Electrons at fillings 1/7, 1/3 and 4/9 of the lowest Landau level, in an inversion layer

Spin-polarized electrons on the infinite plane are confined to the lowest Landau level, with ν particles per flux quantum. Lengths are in magnetic lengths ℓ, and energies in e²/ℓ. The Coulomb law is averaged over a frozen Fang–Howard profile of density ∝ z² exp(−z/0.8). The pair potential v(r) has the transform v̂(k) = (2π/k)(8 + 7.2k + 1.92k²)/(8(1 + 0.8k)³). We bound ε, the least interaction energy per particle less the uniform mean field, in this projected model.

Bounds are rounded outwards: lower ones and their terms down, and upper ones (the trial states' energies) up. Gaps and percentages come from the printed numbers.

The guiding centres Rⱼ have a structure factor s = ⟨|Σⱼ exp(ik·Rⱼ)|²⟩/N ≥ 0, averaged over angles and without the mean density's peak. Write x = k² and [f] = ∫s f exp(−x/2) dx. A particle has on average aₘ = 2ν − 2(−1)ᵐ + [Lₘ] ≥ 0 partners of relative angular momentum m, with Laguerre's Lₘ(x). The statistics make aₘ = 0 for even m. With U = v̂/(4π), ε = ε₀ + [U]/2, where ε₀ = −½∫U exp(−x/2) dx = −0.31847, rounded down. Since s ≥ 0, any W ≤ U has [W] ≤ [U]. A certificate is a W whose moment the constraints bound from below. Interval arithmetic proves each inequality for all x > 0.

Those are the pair constraints. For three-fermion operators O, ⟨O†O + OO†⟩ ≥ 0 gives matrix conditions on the same unknowns. T2 is for a pair with odd m and a hole with angular momentum j about it, up to some m + j. Its diagonal is aₘ/4 + [ψ] ≥ 1, where ψ = 2(i!/(i + l)!) xˡ Lᵢ⁽ˡ⁾(x)² exp(−x/2), i = min(m, j) and l = |m − j|. T1 is for three particles, up to some total angular momentum, and starts with 3a₁ + a₃ ≥ 16 − 16/(3ν).

ν = 1/7. Use T2 for m = 3 and j = 4, with ψ = (1/2)x(4 − 6x + 2x² − (1/6)x³)² exp(−x/2).
W = 0.188L₀ + 0.068L₁ + 0.024L₂ + 0.00775L₃ + 0.003ψ = 0.28775 − 0.13925x + 0.04725x²/2 − 0.00775x³/6 + 0.003ψ ≤ U

x | 0.5 | 1 | 1.5 | 2 | 4 | 7 | 10.6 | 15
U | 0.3236 | 0.1835 | 0.1295 | 0.1005 | 0.0535 | 0.0316 | 0.0212 | 0.0152
W | 0.2251 | 0.1709 | 0.1289 | 0.0954 | 0.0275 | 0.0301 | 0.0163 | −0.3544

So [W] = 0.2755 − 0.5755ν + 0.068a₁ + 0.007a₃ + 0.003(a₃/4 + [ψ] − 1), and ε ≥ −0.31847 + 0.09664 = −0.22183.

ν = 1/3. Use T2 for m = 1 and j = 2, with ψ = x(2 − x)² exp(−x/2). The optimum with pair constraints alone violates it, with a₁/4 + [ψ] = 0.851.
W = 0.149L₀ + 0.040875L₁ + 0.0081L₂ + 0.001L₃ + 0.0071ψ = 0.198975 − 0.060075x + 0.0111x²/2 − 0.001x³/6 + 0.0071ψ ≤ U

x | 0.5 | 1 | 2.4 | 4 | 6.2 | 10 | 13.5
U | 0.3236 | 0.1835 | 0.0854 | 0.0535 | 0.0355 | 0.0225 | 0.0168
W | 0.1765 | 0.1486 | 0.0853 | 0.0522 | 0.0351 | 0.0172 | 0.0042

So [W] = 0.23755 − 0.39795ν + 0.0391a₁ + 0.001a₃ + 0.0071(a₁/4 + [ψ] − 1), and ε ≥ −0.31847 + 0.05245 = −0.26602.

ν = 4/9.
W = 0.1439L₀ + 0.0363L₁ + 0.0101L₂ + 0.0033L₃ = 0.1936 − 0.0664x + 0.02x²/2 − 0.0033x³/6 ≤ U

x | 0.5 | 1 | 2 | 3 | 4 | 6 | 10 | 15
U | 0.3236 | 0.1835 | 0.1005 | 0.0697 | 0.0535 | 0.0366 | 0.0225 | 0.0152
W | 0.1628 | 0.1367 | 0.0964 | 0.0696 | 0.0528 | 0.0364 | −0.0204 | −0.4087

So [W] ≥ 0.06991 + 0.0264a₁ + 0.0033(3a₁ + a₃ − 4), and ε ≥ −0.31847 + 0.03495 = −0.28352.

Upper bounds come from Hartree–Fock states. Uniform occupation gives νε₀, and each density wave adds its direct energy less its exchange.

State | ν = 1/7 | ν = 1/3 | ν = 4/9
uniform occupation | −0.0454 | −0.1061 | −0.1415
stripes | −0.1728 (period 6.1) | −0.2257 (period 4.5) | −0.2443 (period 4.3)
triangular Wigner crystal | −0.2012 | −0.2441 | −0.2548
triangular crystal of 2-particle bubbles | −0.1379 | −0.2252 | −0.2480

Optimized lower bounds follow, first from the pair constraints up to a given m, and last with one group of them left out.

Constraints | ν = 1/7 | ν = 1/3 | ν = 4/9 | Time
s ≥ 0 alone | −0.3185 | −0.3185 | −0.3185 | –
m ≤ 1 | −0.2435 | −0.2720 | −0.2858 | 0.04 s
m ≤ 3 | −0.2216 | −0.2669 | −0.2852 | 0.04 s
m ≤ 5 | −0.2132 | −0.2669 | −0.2843 | 0.05 s
m ≤ 7 | −0.2098 | −0.2669 | −0.2843 | 0.05 s
m ≤ 11 | −0.2085 | −0.2664 | −0.2841 | 0.08 s
m ≤ 15 | −0.2085 | −0.2662 | −0.2841 | 0.1 s
m ≤ 19 | −0.2084 | −0.2662 | −0.2841 | 0.1 s
pairs and T1 to 15 | −0.2084 | −0.2662 | −0.2810 | 0.2 s
pairs and T2 to 4 | −0.2084 | −0.2655 | −0.2838 | 0.2 s
pairs and T2 to 10 | −0.2084 | −0.2626 | −0.2758 | 0.3 s
pairs and T1 to 15 and T2 to 16 | −0.2083 | −0.2613 | −0.2750 | 2.0 s
m ≤ 19 without the statistics' zeros | −0.2084 | −0.2667 | −0.2847 | –
m ≤ 19 without aₘ ≥ 0 | −0.2696 | −0.2805 | −0.2868 | –

With gaps relative to the best trial state's gain over uniform occupation:
At ν = 1/7, −0.2083 ≤ ε ≤ −0.2012 (4.6%); T1 and T2 close 1.4% of the gap that pairs leave.
At ν = 1/3, −0.2613 ≤ ε ≤ −0.2441 (12%); T1 and T2 close 22% of the gap that pairs leave.
At ν = 4/9, −0.2750 ≤ ε ≤ −0.2548 (18%); T1 and T2 close 31% of the gap that pairs leave.

The first amplitudes at the relaxations' optima are uncertified, and 0 means under 0.0005.

m | 1 | 3 | 5 | 7
pseudopotential Vₘ | 0.354 | 0.248 | 0.203 | 0.176
ν = 1/7: aₘ with pair constraints | 0 | 0 | 0 | 0
with T1 and T2 | 0 | 0 | 0 | 0
in the best trial state | 0 | 0.01 | 0.10 | 0.39
ν = 1/3: aₘ with pair constraints | 0 | 0.38 | 4.95 | 0.91
with T1 and T2 | 0 | 1.54 | 2.20 | 1.05
in the best trial state | 0.28 | 1.40 | 2.08 | 1.52
ν = 4/9: aₘ with pair constraints | 0 | 3.39 | 3.17 | 0
with T1 and T2 | 0.35 | 3.05 | 1.91 | 1.02
in the best trial state | 0.83 | 2.31 | 2.05 | 1.29